Free energy of the Ising antiferromagnet in a field on the simple cubic lattice

The infinite simple cubic lattice has a site at each integer (x,y,z). Bonds join sites that differ by (1,0,0), (0,1,0) or (0,0,1). Each site has a spin + or −, and δᵢⱼ is 1 for equal spins and 0 otherwise, while uᵢ is 1 for + and 0 for −. The Boltzmann weight has a factor (5/6)^δᵢⱼ for each bond and (5/2)^uᵢ for each site. Up to a shift of the energy's zero, that is H = −ΣJσᵢσⱼ − hΣσᵢ with βJ = −0.091 and βh = 0.458. Z sums these weights on a box of N sites with free boundaries. Bound p = lim (ln Z)/N, which is −βf per site.

Bounds are rounded outwards (lower ones down, upper ones up). Gaps and percentages come from the printed numbers.

Give the states +, − independent probabilities (7/11, 4/11) on every site. By Gibbs–Bogoliubov, p is at least any state's entropy plus its mean log weight, here 0.6555 + (195/121) ln(5/6) + (7/11) ln(5/2), so p ≥ 0.9447.

Order the sites by z, then y, then x, and write the weight as a product of one factor W per site, which depends on that site and on a few earlier ones, its shield. Summing over the last site turns its W into a number R(shield), and so on backwards, so each site multiplies Z by between min R and max R. Moving a positive factor from some sites in one W to their translates in another leaves p unchanged, and can make R more even. Site 0 is the origin, and its shield is the first k of 1, 2, … = (−1,0,0), (0,−1,0), (0,0,−1), (1,−1,0), (0,1,−1), (1,0,−1), (1,1,−1), (2,−1,0), (0,2,−1), (−1,1,−1), (2,0,−1), (1,2,−1), (2,1,−1), (−2,0,0).

With nothing moved, only the sites that interact with site 0 matter.
W = (5/6)^(δ₀₁ + δ₀₂ + δ₀₃) · (5/2)^u₀, so R(+++) = 625/432 + 1 = 1057/432, R(++−) = R(+−+) = R(−++) = 125/72 + 5/6 = 185/72, R(+−−) = R(−+−) = R(−−+) = 25/12 + 25/36 = 25/9, R(−−−) = 5/2 + 125/216 = 665/216.
Hence 1057/432 ≤ e^p ≤ 665/216, and 0.894 ≤ p ≤ 1.125.

At k = 3, move factors from 1 to 0; 2 to 0 and 3 to 0.
W = (5/6)^(δ₀₁ + δ₀₂ + δ₀₃) · (5/2)^u₀ · (31/33)^(3u₀ − u₁ − u₂ − u₃), so R(+++) = 1.447 + 1.206 = 2.653, R(++−) = R(+−+) = R(−++) = 1.631 + 0.944 = 2.575, R(+−−) = R(−+−) = R(−−+) = 1.8385 + 0.7392 ≈ 2.578, R(−−−) = 2.072 + 0.579 = 2.651.
Hence, rounding outwards, 2.575 ≤ e^p ≤ 2.654, and 0.945 ≤ p ≤ 0.977.

Next, arbitrary moved factors are optimized for each side separately, the lower one by a local search. The upper bound is then the Markov entropy decomposition, which replaces the entropy per site by that of a site given its shield. Gaps are relative to Δ = p − 0.8778, the gain over uniformly random states, which is 0.0778 at the midpoint of the best bounds.
k | shield states | p ≥ | p ≤ | gap/Δ | time
3 | 8 | 0.946 | 0.976 | 39% | 0.1 s
4 | 16 | 0.947 | 0.964 | 22% | 0.1 s
5 | 32 | 0.950 | 0.964 | 18% | 0.1 s
6 | 64 | 0.9539 | 0.9572 | 4.2% | 0.2 s
8 | 256 | 0.9539 | 0.9567 | 3.6% | 0.3 s
10 | 1,024 | 0.9548 | 0.9562 | 1.8% | 1 s
12 | 4,096 | 0.95530 | 0.95588 | 0.75% | 3 s
14 | 16,384 | 0.95536 | 0.95588 | 0.67% | 36 s

Adding (1,0,−1) at k = 6 divides the gap by 4.2, while adding (0,1,−1) at k = 5 removes 18% of it. The Bethe approximation, 0.95539, is not excluded by the bounds. At k = 8, the upper bound is 1.125 with nothing moved, 0.9755 with one-site factors, 0.9571 with pairs and 0.9567 with triples, as with all factors.

The local distribution that attains the k = 14 upper bound has, uncertified, ⟨δᵢⱼ⟩ = 0.498 and ⟨uᵢ⟩ = 0.641, against 0.537 and 0.636 in the product state. With the weight (5/2)^(uᵢ) changed to w^(uᵢ), w = 50/21 gives p ≤ 0.92480 and w = 21/8 gives p ≤ 0.98732. As p is convex in ln w, with slope ⟨uᵢ⟩, chords to p ≥ 0.95536 prove 0.626 ≤ ⟨uᵢ⟩ ≤ 0.656, averaged over sites.